Do 5gγ and 6fσ cross in LiHe⁴⁺?

An electron in ℝ³ has H = −½Δ − 3/r_A − 2/r_B in atomic units, with A and B fixed R apart. In ξ = (r_A+r_B)/R and η = (r_B−r_A)/R, the level 5gγ has axial angular momentum m = 4, no node in ξ and no node in η, and 6fσ has m = 0, 2 nodes in ξ and 3 nodes in η (the names are those of the united atom). Are their energies E(R) ever equal?

Bounds are rounded outwards (lower ones down, upper ones up). The column "apart by at least" and the percentage come from the printed bounds.

5gγ starts from charge 5's 5g as −1/2 + 0.004848R². At large R, 5gγ becomes A's n = 5 parabolic state with n₁ = 0, n₂ = 0, at −9/50. There it is about −9/50 − 2/R + 200/(3R³) − 578.7/R⁴.
6fσ starts from charge 5's 6f as −25/72 − 0.004409R². 3sσ, 4pσ, 5dσ and 6fσ never cross, so at large R they end at −1/2 (n = 3 on A), −9/32 (n = 4 on A), −2/9 (n = 3 on B) and −9/50 (n = 5 on A), 6fσ with parabolic numbers n₁ = 2, n₂ = 2. There it is about −9/50 − 2/R + 200/(3R³) − 856.5/R⁴.
These series put 5gγ lower at small R and 6fσ lower at large R.

With E = −2p²/R², 2r_Ar_B(H−E) is the sum of X = −∂(ξ²−1)∂ + m²/(ξ²−1) + p²(ξ²−1) − 5Rξ on ξ > 1 and Y = −∂(1−η²)∂ + m²/(1−η²) + p²(1−η²) − Rη on |η| < 1. 5gγ pairs X's lowest eigenvalue α with Y's lowest β, and 6fσ the third with the fourth. As α + β grows with p and vanishes at the level, a level is above a trial energy exactly when its α + β > 0 there. On Laguerre and Legendre series, X and Y are diagonal plus a sum of squares. Dropping the squares beyond a cut gives exact floors under α and β, and zeroing the coefficients beyond it gives ceilings.
At R = 4 and p = 1.85, 5gγ has α ≤ −24 and β ≤ 23, so α + β ≤ −1; 6fσ has α ≥ −13.61 and β ≥ 13.86, so α + β ≥ 0.25. So 5gγ < −2(1.85/4)² < 6fσ.
At R = 7 and p = 3.13, 5gγ has α ≥ −27.6 and β ≥ 28.2, so α + β ≥ 0.6; 6fσ has α ≤ −18.0 and β ≤ 17.6, so α + β ≤ −0.4. So 6fσ < −2(3.13/7)² < 5gγ.
Hence they cross between 4 and 7. At 7, cuts at N Laguerre and L Legendre terms give:
N | L | 6fσ | 5gγ | apart by at least | time
4 | 5 | [−0.427, −0.395] | [−0.394, −0.393] | 0.001 | 6 ms
5 | 7 | [−0.4064, −0.4048] | [−0.3936, −0.3935] | 0.0112 | 5 ms

Bisecting [4, 7], with cuts that enclose each level to 1/30 of their difference before rounding:
R | 5gγ | 6fσ | lower | N, L (each the larger of the two levels')
5 | [−0.4287, −0.4285] | [−0.4225, −0.4223] | 5gγ | 5, 8
6 | [−0.4105, −0.4104] | [−0.4154, −0.4152] | 6fσ | 5, 8
5.5 | [−0.4193730, −0.4193729] | [−0.4193745, −0.4193744] | 6fσ | 7, 10
5.2 | [−0.4249, −0.4248] | [−0.4214, −0.4213] | 5gγ | 5, 8
5.4 | [−0.4212, −0.4211] | [−0.4201, −0.4200] | 5gγ | 6, 8
5.45 | [−0.42029, −0.42027] | [−0.41974, −0.41973] | 5gγ | 6, 9
5.48 | [−0.41974, −0.41973] | [−0.41953, −0.41951] | 5gγ | 6, 9
5.49 | [−0.41956, −0.41955] | [−0.41945, −0.41944] | 5gγ | 6, 9
A crossing lies in [5.49, 5.5], a range of 0.18%. The product RE falls as R grows, by the virial theorem, so the energy there is between 5.5×(−0.41938)/5.49 ≥ −0.4202 and 5.49×(−0.41955)/5.5 ≤ −0.4187, using long cuts for 5gγ's floor at 5.5 and its ceiling at 5.49.

There, uncertified, 5gγ has kinetic energy 0.320, ⟨ξ⟩ = 2.39 and ⟨η⟩ = 0.12 in its eigenfunctions of X and Y, and 6fσ has 0.379, 1.99 and −0.10, so the slopes differ by 0.059/5.49 ≈ 0.011.

Since RE falls, on a stretch [x, y] the difference 5gγ − 6fσ is at least (y × 5gγ's floor at y − x × 6fσ's ceiling at x)/y:
on [14.48, 15], (14.48×0.3157 − 15×0.3033)/15 ≥ 0.00145;
on [13.92, 14.48], (13.92×0.3212 − 14.48×0.3071)/14.48 ≥ 0.00167;
on [13.32, 13.92], (13.32×0.3275 − 13.92×0.3115)/13.92 ≥ 0.00188;
on [12.68, 13.32], (12.68×0.334 − 13.32×0.317)/13.32 ≥ 0.000951;
on [12.02, 12.68], (12.02×0.342 − 12.68×0.323)/12.68 ≥ 0.00119;
on [11.36, 12.02], (11.36×0.35 − 12.02×0.329)/12.02 ≥ 0.00178;
on [10.72, 11.36], (10.72×0.358 − 11.36×0.336)/11.36 ≥ 0.00183;
on [7, 7.05], (7×0.404 − 7.05×0.393)/7.05 ≥ 0.00813.
With 9 more such stretches, not shown, that excludes a crossing from 7 to 15.